Raising a lower bound with many small moment matrices: 4 electrons in 5 orbitals of cyclopropenone with its O–C2 bond stretched to 1.35 Å

Cyclopropenone (C₃H₂O, SMILES O=C1C=C1, with its heavy atoms numbered from the left), with its O–C2 bond stretched from 1.19 to 1.35 Å. Bond lengths in Å: C2–C3, C2–C4 1.43. We keep 4 electrons in 5 localized RHF/6-31G orbitals, and freeze the other 24. Filled in the mean field: 1 = σ(O–C2), 2 = π(C2–C3–C4). Empty: 3 = π*(C3–C4), 4 = π*(O–C2), 5 = σ*(O–C2).

Let a_p and b_p remove an up and a down electron from orbital p, and E_pq = a_p†a_q + b_p†b_q. Then H = Σ h_pq E_pq + ½ Σ (pq|rs) (E_pq E_rs − δ_qr E_ps) is defined by these rounded integrals, with h_pq = h_qp and (pq|rs) = (qp|rs) = (rs|pq). Any others are set to zero. That can drop small repulsion integrals, apart from their mean field, which we add to h. With that and the rounding, this H is only a model of the active space. Energies are in millihartree.
h11 = −2360, h22 = −1515, h33 = −1089, h44 = −1431, h55 = −1200, h15 = 46, h24 = 159
(11|11) = 790, (11|22) = 287, (11|33) = 242, (11|44) = 507, (11|55) = 723, (22|22) = 428, (22|33) = 442, (22|44) = 360, (22|55) = 287, (33|33) = 498, (33|44) = 322, (33|55) = 244, (44|44) = 504, (44|55) = 505, (55|55) = 711
(12|12) = 6, (14|14) = 29, (15|15) = 187, (23|23) = 121, (24|24) = 64, (25|25) = 5, (34|34) = 31, (45|45) = 37
(11|15) = 50, (11|24) = −96, (22|15) = −51, (22|24) = 22, (33|15) = −38, (33|24) = 61, (44|15) = −43, (44|24) = −80, (55|15) = 68, (55|24) = −91
(12|14) = −11, (12|25) = −5, (12|45) = 13, (14|25) = 10, (14|45) = −19, (15|24) = 25, (23|34) = 59, (25|45) = −12

E₀ is the lowest energy of this finite-basis H for 4 electrons with total spin 0. ⟨H⟩ is linear in the moments γ_pq = ⟨E_pq⟩ and Γ(pq|rs) = ⟨E_pq E_rs⟩ − δ_qr γ_ps, the spin-free one- and two-electron reduced density matrices (RDMs). As H is real, we can take the state to be real, with γ_pq = γ_qp and Γ(pq|rs) = Γ(rs|pq) = Γ(qp|sr). Minimizing ⟨H⟩ over all values of the moments that meet a chosen set of necessary conditions is a semidefinite program, and gives a lower bound (the variational 2-RDM method, or bootstrap).

Our operators are the excitations E_pq, the triplet excitations M_pq = √6 b_p†a_q, the singlet pairs S_pq = b_q a_p + b_p a_q, the triplet pairs T_pq = √6 a_q a_p, the hole pairs S† and T†, and c_p = √2 a_p and c†. The square roots only clear fractions. Averaging a state over all directions of its spin leaves γ and Γ unchanged, so we always do so, for trial states too. Then γ and Γ determine the averages of our operators' products. Normal ordering gives
⟨E_pq†E_rs⟩ = δ_pr γ_qs + Γ(qp|rs)
⟨M_pq†M_rs⟩ = 3δ_pr γ_qs − Γ(qp|rs) − 2Γ(qs|rp)
⟨S_pq†S_rs⟩ = Γ(pr|qs) + Γ(ps|qr)
⟨T_pq†T_rs⟩ = Γ(pr|qs) − Γ(ps|qr)
For holes, add 2δ_pq w_rs + 2δ_rs w_pq − δ_ps w_rq − δ_rq w_ps to each Γ(pq|rs), where w = δ − γ.

The N-representability conditions that we impose are:
- Sum rules, two for the number of electrons and one for the total spin: R = Σ γ_pp − 4, R_pq = Σ_r Γ(pq|rr) − 3γ_pq and V_pq = Σ_r Γ(pr|rq) are zero.
- Box bounds: 0 ≤ γ_pp ≤ 2, 0 ≤ Γ(pp|qq) ≤ 4, and any other γ is within ±1 and Γ within ±2.
- ⟨A†A⟩ ≥ 0 for each single operator A above.
- The square O†O has ⟨O†O⟩ ≥ 0 for every real combination O of the operators in a chosen basis, so that their moment matrix ⟨A†B⟩ is positive semidefinite. It has a block for each type of operator, and the constant 1 counts as type E. Complete blocks give the P (S, T), Q (S†, T†) and G (E, M) conditions.

This H is small enough to diagonalize, so we do that first. To make a trial state, we take the main kets of the exact lowest state, and optimize and round their amplitudes. This trial state, which we don't normalize, gives an upper bound. In its kets, pq creates the singlet pair a_p†b_q† + a_q†b_p†, and pp creates a_p†b_p†.
ψ = 500|11 22⟩ − 77|11 33⟩ − 41|22 55⟩ − 27|11 44⟩ − 7|22 44⟩ + 6|33 55⟩ + 4|12 45⟩ − 3|15 24⟩ + 2|44 55⟩
Its energy is U ≈ −5434.848, and its correlation energy, counted from its first ket, is 39. The orbitals hold 1.99, 1.95, 0.05, 0.01 and 0.01 electrons, each rounded separately. By the gap we mean U minus the lower bound, and by a gain or loss a rise or fall of the lower bound. We also solve with complete blocks beforehand, and use that bound and E₀ to judge our progress and decide when to stop.

We start with these operators in the basis:
Complete blocks: S, S†, T, T†
The bound is then −5447.15.

Small matrices are cheaper than large ones, so instead of enlarging that basis we now choose small sets of operators of one type, and require each set's own moment matrix to be positive semidefinite. Sets may overlap. A step can start a new set, extend one, or merge two, and its cost is the number of new entries below the diagonal. At each step we look for moves that would rule out the current minimizer, and shortlist them by cheap estimates that use ψ. We try each candidate by solving again, and keep the one that gains most for its cost. Those that we show or work through are picked afterwards: the best of each sort of move, and a random sample of the others. Choices are made before rounding, and ties or very near ties are broken arbitrarily. Gains, losses and computed bounds follow from the rounded gaps, so a very small gain or loss shows as zero. Moments, matrix entries, weights and other diagnostics are each rounded from unrounded values, so they can disagree in the last digits, or show as zero when small. Numbers are computed in floating point unless they are called proved. Proved bounds are rounded outwards, and the windows between them come from the printed numbers, as do percentages. By the minimizer we mean the optimal moments, taken near their analytic centre if they aren't unique.

Steps 1 to 4, showing only what we keep:
step | gap | choice | cost | gain
1 | 12.30 | start {E24, E51} | 1 | 4.38
2 | 7.92 | add E42 to {E24, E51} | 2 | 2.00
3 | 5.92 | add E15 to {E24, E42, E51} | 3 | 1.90
4 | 4.02 | start {M11, M44} | 1 | 0.24

The dual solution is a certificate: it writes ⟨H⟩ as the bound plus nonnegative terms, such as weighted squares. A term's slack is its value in ψ, so the slacks add up to the gap and show where the bound, or ψ, falls short. In a tight certificate, an operator's square can therefore have a large weight only if the operator nearly annihilates ψ. A certificate's split into squares isn't unique, so squares that we quote in different places can come from different splits.

Step 5. The gap is 3.78. We try 18 candidates, and show 6.
Slack in each block or other part of the certificate, leaving out any that rounds to zero: single operators 0.08, E 0.10, M 0.13, S 1.21, S† 1.20, T 1.06.
candidate | a violated O | ⟨O†O⟩ | in ψ | cost | gain
add E33 to {E15, E24, E42, E51} | E15 + 0.3 E33 + 0.1 E51 | −0.0066 | 0.010 | 4 | 0.32
start {M11, M24} | M11 + 0.3 M24 | −0.0026 | 0.0033 | 1 | 0.07
start {M12, M14} | M12 + 0.8 M14 | −0.020 | 0.042 | 1 | 0.21
start {M15, M22, M51} | M15 − M22 − 0.1 M51 | −0.025 | 0.0041 | 3 | 0.07
start {M22, M24} | M22 − 0.4 M24 | −0.0050 | 0.0045 | 1 | 0.06
start {M22, M24, M42} | M22 − M24 + 0.1 M42 | −0.021 | 0.014 | 3 | 0.50
We start {M12, M14}.

Step 6. The gap is 3.57. We try 19 candidates, and show 7.
candidate | a violated O | ⟨O†O⟩ | in ψ | cost | gain
add E33 to {E15, E24, E42, E51} | E15 + 0.3 E33 + 0.1 E51 | −0.0074 | 0.010 | 4 | 0.30
add E55 to {E15, E24, E42, E51} | E24 + 0.2 E55 + 0.07 E42 + 0.02 E51 | −0.0014 | 0.0016 | 4 | 0.04
start {E13, E53} | E13 − 0.4 E53 | −0.0015 | 0.0076 | 1 | 0.02
start {E14, E54} | E54 − 0.6 E14 | −0.0018 | 0.0071 | 1 | 0.02
start {M15, M33} | M33 + 0.1 M15 | −0.00090 | 0.00040 | 1 | 0.01
start {M22, M24, M42} | M22 − M24 + 0.1 M42 | −0.018 | 0.014 | 3 | 0.39
start {M24, M55} | M55 + 0.3 M24 | −0.00085 | 0.0033 | 1 | 0.00
We start {M22, M24, M42}.

Step 7. The gap is 3.18. We try 18 candidates, and show 8.
Terms with most slack, taking at most one from each block: the square of T14 + 0.36 T25 − 0.26 T45 + … with weight 42 has 0.7; the square of S45 − 0.08 S25 + 0.07 S12 + … with weight 150 has 0.6; the square of M12 + 0.67 M14 with weight 14 has 0.6.
The minimizer has Γ(14|45) = 0.0058 (0.000 in ψ; coefficient −38 in ⟨H⟩, counting every term with this moment), Γ(45|54) = −0.0075 (0.000 in ψ; coefficient 37 in ⟨H⟩), γ44 = 0.0102 and Γ(14|41) = −0.0027. For O = E54 − 0.7 E14,
⟨O†O⟩ = [γ44 + Γ(45|54)] + 0.49[γ44 + Γ(14|41)] − 1.4Γ(14|45) = 0.00270 + 0.00368 − 0.00812 = −0.00174, against 0.0072 in ψ.
candidate | a violated O | ⟨O†O⟩ | in ψ | cost | gain
merge {M11, M44} and {M22, M24, M42} | M11 + 0.8 M22 − 0.7 M24 + 0.05 M42 | −0.010 | 0.0018 | 6 | 0.06
add M11 to {M22, M24, M42} | M11 + 0.6 M22 | −0.0034 | 0.00078 | 3 | 0.03
add M51 to {M22, M24, M42} | M24 − 0.07 M42 − 0.03 M51 | −0.0034 | 0.0045 | 3 | 0.36
start {E14, E52, E54} | E54 − 0.9 E14 − 0.05 E52 | −0.0060 | 0.012 | 3 | 0.12
start {E14, E54} | E54 − 0.7 E14 | −0.0017 | 0.0072 | 1 | 0.03
start {M11, M22} | M11 + 0.6 M22 | −0.0034 | 0.00078 | 1 | 0.02
start {M11, M33} | M33 − 0.9 M11 | −0.0065 | 0.0014 | 1 | 0.03
start {M15, M42, M51} | M15 − 0.09 M51 − 0.04 M42 | −0.0043 | 0.0064 | 3 | 0.13
We add M51 to {M22, M24, M42}.

Step 8. The gap is 2.815. We try 19 candidates, and show 8.
Slack by part: single operators 0.08, E 0.09, M 0.78, S 0.70, S† 0.25, T 0.92.
The minimizer has Γ(14|45) = 0.0063 (0.000 in ψ; coefficient −38 in ⟨H⟩), Γ(45|54) = −0.0058 (0.000 in ψ; coefficient 37 in ⟨H⟩), γ44 = 0.0094 and Γ(14|41) = −0.0038. For O = E54 − 0.9 E14,
⟨O†O⟩ = [γ44 + Γ(45|54)] + 0.81[γ44 + Γ(14|41)] − 1.8Γ(14|45) = 0.0036 + 0.0045 − 0.0113 = −0.0032, against 0.0073 in ψ.
candidate | a violated O | ⟨O†O⟩ | in ψ | cost | gain
merge {M11, M44} and {M22, M24, M42, M51} | M11 − 0.7 M24 + 0.6 M22 + 0.05 M42 + 0.03 M51 | −0.013 | 0.0053 | 8 | 0.077
add E33 to {E15, E24, E42, E51} | E15 + 0.3 E33 + 0.1 E51 | −0.0070 | 0.010 | 4 | 0.354
add E55 to {E15, E24, E42, E51} | E24 + 0.3 E55 + 0.06 E42 + 0.02 E51 | −0.0023 | 0.0025 | 4 | 0.069
add M22 to {M11, M44} | M11 + 0.6 M22 | −0.0051 | 0.00078 | 2 | 0.045
start {E13, E53} | E13 − 0.2 E53 | −0.0013 | 0.0021 | 1 | 0.040
start {E14, E54} | E54 − 0.9 E14 | −0.0032 | 0.0073 | 1 | 0.056
start {M11, M22} | M11 + 0.6 M22 | −0.0051 | 0.00078 | 1 | 0.029
start {M33, M44} | M33 + 0.7 M44 | −0.0027 | 0.00084 | 1 | 0.081
We add E33 to {E15, E24, E42, E51}.

Step 9. The gap is 2.461. We try 20 candidates, and show 5.
The minimizer has Γ(11|33) = 0.0887 (0.0917 in ψ) and Γ(13|31) = −0.0467 (−0.0459 in ψ; coefficient 0 in ⟨H⟩). For A = M11 and B = M33,
⟨A†A⟩ = 3γ11 − 3Γ(11|11) = 0.000
⟨A†B⟩ = −Γ(11|33) − 2Γ(13|31) = 0.0047, ⟨B†B⟩ = 3γ33 − 3Γ(33|33) = 0
So O = A − B has ⟨O†O⟩ = −0.0094, against 0.0017 in ψ.
candidate | a violated O | ⟨O†O⟩ | in ψ | cost | gain
merge {M11, M44} and {M22, M24, M42, M51} | M11 − 0.7 M24 + 0.6 M22 + 0.05 M42 + 0.04 M51 | −0.011 | 0.0088 | 8 | 0.171
add E44 to {E15, E24, E33, E42, E51} | E15 + 0.4 E44 + 0.1 E51 | −0.0017 | 0.0035 | 5 | 0.354
add M33 to {M11, M44} | M11 − M33 | −0.0094 | 0.0017 | 2 | 0.202
start {M11, M33} | M11 − M33 | −0.0094 | 0.0017 | 1 | 0.094
start {M33, M44} | M33 + 0.6 M44 | −0.0038 | 0.00062 | 1 | 0.135
We start {M33, M44}.

Step 10. The gap is 2.326. We try 18 candidates, and show 5.
Terms with most slack: the square of T14 + 0.45 T25 − 0.27 T45 + … with weight 32 has 0.5; the square of M24 − 0.43 M22 − 0.07 M42 − 0.03 M51 with weight 92 has 0.36; the square of S45 − 0.08 S14 + 0.06 S12 + … with weight 72 has 0.19.
For A = M11 and B = M22,
⟨A†A⟩ = 3γ11 − 3Γ(11|11) = 0.0014
⟨A†B⟩ = −Γ(11|22) − 2Γ(12|21) = −0.0065, ⟨B†B⟩ = 3γ22 − 3Γ(22|22) = 0.008
So O = A + 0.6B has ⟨O†O⟩ = −0.0035, against 0.00078 in ψ.
candidate | a violated O | ⟨O†O⟩ | in ψ | cost | gain
merge {M11, M44} and {M33, M44} | M33 − 0.9 M11 | −0.0048 | 0.0014 | 1 | 0.067
add E44 to {E15, E24, E33, E42, E51} | E15 + 0.4 E44 + 0.09 E51 | −0.0017 | 0.0029 | 5 | 0.354
add E55 to {E15, E24, E33, E42, E51} | E24 + 0.4 E55 + 0.06 E42 | −0.0025 | 0.0052 | 5 | 0.144
start {E14, E54} | E14 − E54 | −0.0018 | 0.0074 | 1 | 0.014
start {M11, M22} | M11 + 0.6 M22 | −0.0035 | 0.00078 | 1 | 0.035
We add E44 to {E15, E24, E33, E42, E51}.

Step 11. The gap is 1.972. We try 18 candidates, and show 6.
The minimizer has Γ(13|31) = −0.0471 (−0.0459 in ψ; coefficient 0 in ⟨H⟩) and Γ(11|33) = 0.0897 (0.0917 in ψ). For A = M33 and B = M11,
⟨A†A⟩ = 3γ33 − 3Γ(33|33) = 0.0005
⟨A†B⟩ = −Γ(11|33) − 2Γ(13|31) = 0.0045, ⟨B†B⟩ = 3γ11 − 3Γ(11|11) = 0.001
So O = A − 0.9B has ⟨O†O⟩ = −0.0068, against 0.0014 in ψ.
candidate | a violated O | ⟨O†O⟩ | in ψ | cost | gain
merge {M11, M44} and {M33, M44} | M33 − 0.9 M11 | −0.0068 | 0.0014 | 1 | 0.052
add M33 to {M11, M44} | M33 − 0.9 M11 | −0.0068 | 0.0014 | 2 | 0.052
add M11 to {M22, M24, M42, M51} | M11 + 0.7 M22 | −0.0046 | 0.00074 | 4 | 0.046
add M11 to {M33, M44} | M33 − 0.9 M11 | −0.0068 | 0.0014 | 2 | 0.052
start {M11, M33} | M33 − 0.9 M11 | −0.0068 | 0.0014 | 1 | 0.033
start {M15, M22, M51} | M15 + 0.9 M22 − 0.1 M51 | −0.023 | 0.0037 | 3 | 0.017
We merge {M11, M44} and {M33, M44}.

Step 12. The gap is 1.920. We try 18 candidates, and show 7.
The minimizer has Γ(23|23) = −0.3015 (−0.2997 in ψ; coefficient 121 in ⟨H⟩) and Γ(22|33) = 0.00030 (0.00000 in ψ). For A = M23 and B = M32,
⟨A†A⟩ = 3γ33 − 2Γ(22|33) − Γ(23|32) = 0.13965
⟨A†B⟩ = −3Γ(23|23) = 0.9046, ⟨B†B⟩ = 3γ22 − 2Γ(22|33) − Γ(23|32) = 5.835
So O = A − 0.155B has ⟨O†O⟩ = −0.00059, against 0.000077 in ψ.
candidate | a violated O | ⟨O†O⟩ | in ψ | cost | gain
merge {M22, M24, M42, M51} and {M11, M33, M44} | M11 − 0.8 M24 − 0.3 M44 + 0.2 M33 + 0.05 M42 + 0.03 M51 | −0.0029 | 0.0052 | 12 | 0.047
add the constant to {E15, E24, E33, E42, E44, E51} | E15 + 0.5 E24 + 0.1 E51 + 0.06 E42 − 0.03 | −0.00039 | 0.0014 | 6 | 0.041
add M15 to {M22, M24, M42, M51} | M15 + M24 − 0.1 M42 − 0.1 M51 | −0.031 | 0.0092 | 4 | 0.037
start {E12, E45, E54} | E54 + 0.6 E12 − 0.4 E45 | −0.0037 | 0.0059 | 3 | 0.036
start {M15, M33} | M33 − 0.2 M15 | −0.0013 | 0.0016 | 1 | 0.005
start {M15, M33, M51} | M33 − 0.8 M15 + 0.07 M51 | −0.0093 | 0.00036 | 3 | 0.008
start {M23, M32} | M23 − 0.155 M32 | −0.00059 | 0.000077 | 1 | 0.011
We start {E12, E45, E54}.

Step 13. The gap is 1.884. We try 18 candidates, and show 8.
candidate | a violated O | ⟨O†O⟩ | in ψ | cost | gain
merge {M22, M24, M42, M51} and {M11, M33, M44} | M11 − M24 + 0.2 M33 − 0.2 M44 + 0.06 M42 + 0.04 M51 | −0.010 | 0.0080 | 12 | 0.103
add the constant to {E15, E24, E33, E42, E44, E51} | E15 + 0.08 E51 + 0.03 E42 − 0.02 | −0.00037 | 0.00063 | 6 | 0.048
add E11 to {E15, E24, E33, E42, E44, E51} | E15 + 0.5 E24 + 0.1 E51 + 0.06 E42 − 0.02 E11 | −0.00080 | 0.0021 | 6 | 0.048
add E14 to {E12, E45, E54} | E54 + 0.8 E12 + 0.6 E14 − 0.4 E45 | −0.0013 | 0.0079 | 3 | 0.021
add M15 to {M22, M24, M42, M51} | M15 + 0.9 M24 − 0.1 M42 − 0.1 M51 | −0.042 | 0.012 | 4 | 0.375
start {M15, M24, M51} | M15 + 0.6 M24 − 0.1 M51 | −0.0072 | 0.011 | 3 | 0.047
start {M15, M33} | M33 − 0.2 M15 | −0.0020 | 0.0016 | 1 | 0.004
start {M33, M55} | M33 − 0.4 M55 | −0.00058 | 0.00027 | 1 | 0.009
We add M15 to {M22, M24, M42, M51}.

Step 14. The gap is 1.509. We try 18 candidates, and show 9.
Terms with most slack: the square of E54 + 0.67 E12 − 0.25 E45 with weight 60 has 0.33; the square of S24 − 0.51 S15 − 0.36 S55 + 0.21 S33 + … with weight 85 has 0.20.
candidate | a violated O | ⟨O†O⟩ | in ψ | cost | gain
merge {M11, M33, M44} and {M15, M22, M24, M42, M51} | M33 − 0.9 M15 − 0.3 M22 − 0.2 M24 + 0.08 M51 + 0.02 M42 | −0.011 | 0.0003 | 15 | 0.234
add E11 to {E15, E24, E33, E42, E44, E51} | E24 + 0.7 E15 + 0.09 E51 + 0.08 E42 − 0.02 E11 | −0.0010 | 0.0023 | 6 | 0.042
add M22 to {M11, M33, M44} | M11 + 0.8 M22 | −0.0020 | 0.00074 | 3 | 0.038
add M55 to {M11, M33, M44} | M44 + 0.7 M55 | −0.0015 | 0.00074 | 3 | 0.038
add M11 to {M15, M22, M24, M42, M51} | M11 + 0.8 M22 + 0.2 M15 | −0.0033 | 0.0023 | 5 | 0.066
add M33 to {M15, M22, M24, M42, M51} | M33 − 0.7 M15 + 0.06 M51 | −0.0064 | 0.00023 | 5 | 0.107
add M44 to {M15, M22, M24, M42, M51} | M15 + 0.9 M44 + 0.5 M22 − 0.08 M51 − 0.02 M42 | −0.0035 | 0.0018 | 5 | 0.029
start {M11, M22} | M11 + 0.8 M22 | −0.0020 | 0.00074 | 1 | 0.008
start {M15, M33, M51} | M33 − 0.7 M15 + 0.06 M51 | −0.0064 | 0.00023 | 3 | 0.074
We start {M15, M33, M51}.

Step 15. The gap is 1.435. We try 18 candidates, and show 5.
The minimizer has Γ(44|55) = 0.0031 (0.0006 in ψ) and Γ(44|44) = 0.0070 (0.0060 in ψ). For A = M44, B = M55 and C = M11,
⟨A†A⟩ = 3γ44 − 3Γ(44|44) = 0.0027
⟨A†B⟩ = −Γ(44|55) − 2Γ(45|54) = −0.0048, ⟨B†B⟩ = 3γ55 − 3Γ(55|55) = 0.0040
⟨A†C⟩ = −Γ(11|44) − 2Γ(14|41) = 0.0030, ⟨B†C⟩ = −Γ(11|55) − 2Γ(15|51) = −0.0006, ⟨C†C⟩ = 3γ11 − 3Γ(11|11) = 0.003
So O = A + 0.7B − 0.5C has ⟨O†O⟩ = −0.0039, against 0.0013 in ψ.
candidate | a violated O | ⟨O†O⟩ | in ψ | cost | gain
merge {M15, M22, M24, M42, M51} and {M15, M33, M51} | M15 − M33 − 0.08 M51 − 0.02 M42 | −0.0016 | 0.00089 | 3 | 0.033
add E22 to {E15, E24, E33, E42, E44, E51} | E15 + 0.6 E24 + 0.1 E51 + 0.06 E42 − 0.02 E22 | −0.00089 | 0.0018 | 6 | 0.046
add M22 to {M11, M33, M44} | M11 + 0.8 M22 | −0.0024 | 0.00074 | 3 | 0.049
start {M11, M22, M44} | M11 + 0.7 M22 − 0.5 M44 | −0.0039 | 0.0013 | 3 | 0.046
start {M11, M44, M55} | M44 + 0.7 M55 − 0.5 M11 | −0.0039 | 0.0013 | 3 | 0.032
We add M22 to {M11, M33, M44}.

Step 16, showing only what we keep:
step | gap | choice | cost | gain
16 | 1.386 | add E25 to {E12, E45, E54} | 3 | 0.033

We stop here, because the gap meets our target of 1.381. We did try 18 more candidates, which would have gained up to 0.097, but we leave them out. We end with 6 sets and 41 entries, for which the bound is −5436.201 and the gap is 1.353:
set | loss if removed
E15, E24, E33, E42, E44, E51 | 10.67
E12, E25, E45, E54 | 0.515
M12, M14 | 0.000
M15, M22, M24, M42, M51 | 1.562
M15, M33, M51 | 0.070
M11, M22, M33, M44 | 0.512
Merging all the sets of each type would take 90 entries and leave a gap of 1.256.

Completing every block, which gives all of P, Q and G, would leave a gap of 1.009. Adding the T1 and T2 conditions as well, ⟨O†O + OO†⟩ ≥ 0 for every cubic O, would leave 0.107.

For a proof in whole numbers, we take the conditions that we chose, and leave out operators or split blocks wherever that loses little. We then search for whole numbers near their sum-of-squares certificate for 40⟨H⟩, by lattice reduction and simulated annealing, having found nothing good enough for 20⟨H⟩. Each Gram matrix Z below is given by its lower triangle. It is positive semidefinite, since in Gaussian elimination every pivot is positive, and so Σ Z_AB ⟨A†B⟩ ≥ 0.

E15: 17239
E24: 1619 506
E51: 1489 151 129
E44: 556 54 48 32
E42: 583 74 51 20 21
E33: 390 50 34 13 14 12
Pivots: 17239, 354, 0.04, 14, 0.10, 2.0

E54: 2571
E12: 1860 1362
E45: −842 −598 342
E25: 554 406 −240 192
Pivots: 2571, 16, 59, 5.2

M24: 2405
M22: −1522 1020
M15: 664 −322 570
M42: −162 102 −49 11
M51: −85 46 −51 6 5
Pivots: 2405, 57, 217, 0.03, 0.007

M33: 572
M15: −412 347
M51: 32 −26 2
Pivots: 572, 50, 0.04

M11: 2238
M44: −1209 662
M22: 605 −308 212
Pivots: 2238, 8.9, 8.5

S33: 4820
S55: 1 4415
S24: 1133 −499 4382
S15: 49 2685 893 2922
S44: 284 777 490 −413 2812
S22: 749 50 156 −17 194 125
S11: 3 360 −35 193 128 8 31
Pivots: 4820, 4415, 4059, 943, 1452, 0.04, 0.06

S45: 3547
S25: 200 19
S12: 132 8 5
Pivots: 3547, 7.7, 0.05

S23: 7116
S34: 4508 2879
Pivots: 7116, 23

S11†: 7325
S22†: 52 2915
S15†: 2349 −286 1204
S33†: −3 461 −49 73
S55†: 650 0 217 −1 58
S24†: −185 294 −134 47 −18 41
S44†: 162 166 33 26 14 13 13
Pivots: 7325, 2915, 419, 0.08, 0.16, 0.84, 0.04

T15: 9122
T24: 359 1487
Pivots: 9122, 1473

T23: 6233
T34: −1708 627
Pivots: 6233, 159

Single squares, with |O|² = O†O: 1304|S35|²
Sum rules: −43358 R + 9134 R11 − 4648 R15 + 3551 R22 − 7680 R24 + 546 R33 + 8728 R44 + 7910 R55 − 1332 V11 − 1520 V15 + 2625 V22 − 880 V24 + 1332 V33 − 2344 V44 − 2636 V55
Subtract the averages of all these from 40⟨H⟩. For example, these coefficients of 40⟨H⟩ split as follows:
Γ(12|21): 240 = 1362 (E) − 2420 (M) + 5 (S) + 1293 (sum rules)
Γ(14|14): 1160 = 512 (S) + 648 (S†)
Γ(15|15): 7480 = 2978 (E) + 462 (M) + 1440 (S) + 2600 (S†)
Γ(15|24): 2000 = 1468 (E) + 268 (M) + 264 (S)
Γ(23|23): 4840 = 2996 (S) + 1844 (S†)
Γ(24|24): 2560 = 148 (E) + 972 (M) + 776 (S) + 664 (S†)
Γ(34|34): 1240 = 1136 (S) + 104 (S†)
The remainder is −217458 + 85γ44 + 476Γ(11|55) + 234Γ(22|33) + 427Γ(22|44) + 74Γ(33|44) + 15Γ(44|55), which by the box bounds is at least −217458.
So E₀ ≥ −217458/40. The computed bound was −5436.201, so this shorter proof gives up 0.249.

With the trial state, we have proved −5436.450 ≤ E₀ ≤ −5434.847, a window of 1.603, or 4.1% of ψ's correlation energy. Our earlier diagonalization gave E₀ ≈ −5434.953, so the lower bound is off by 1.497 and the upper by 0.106.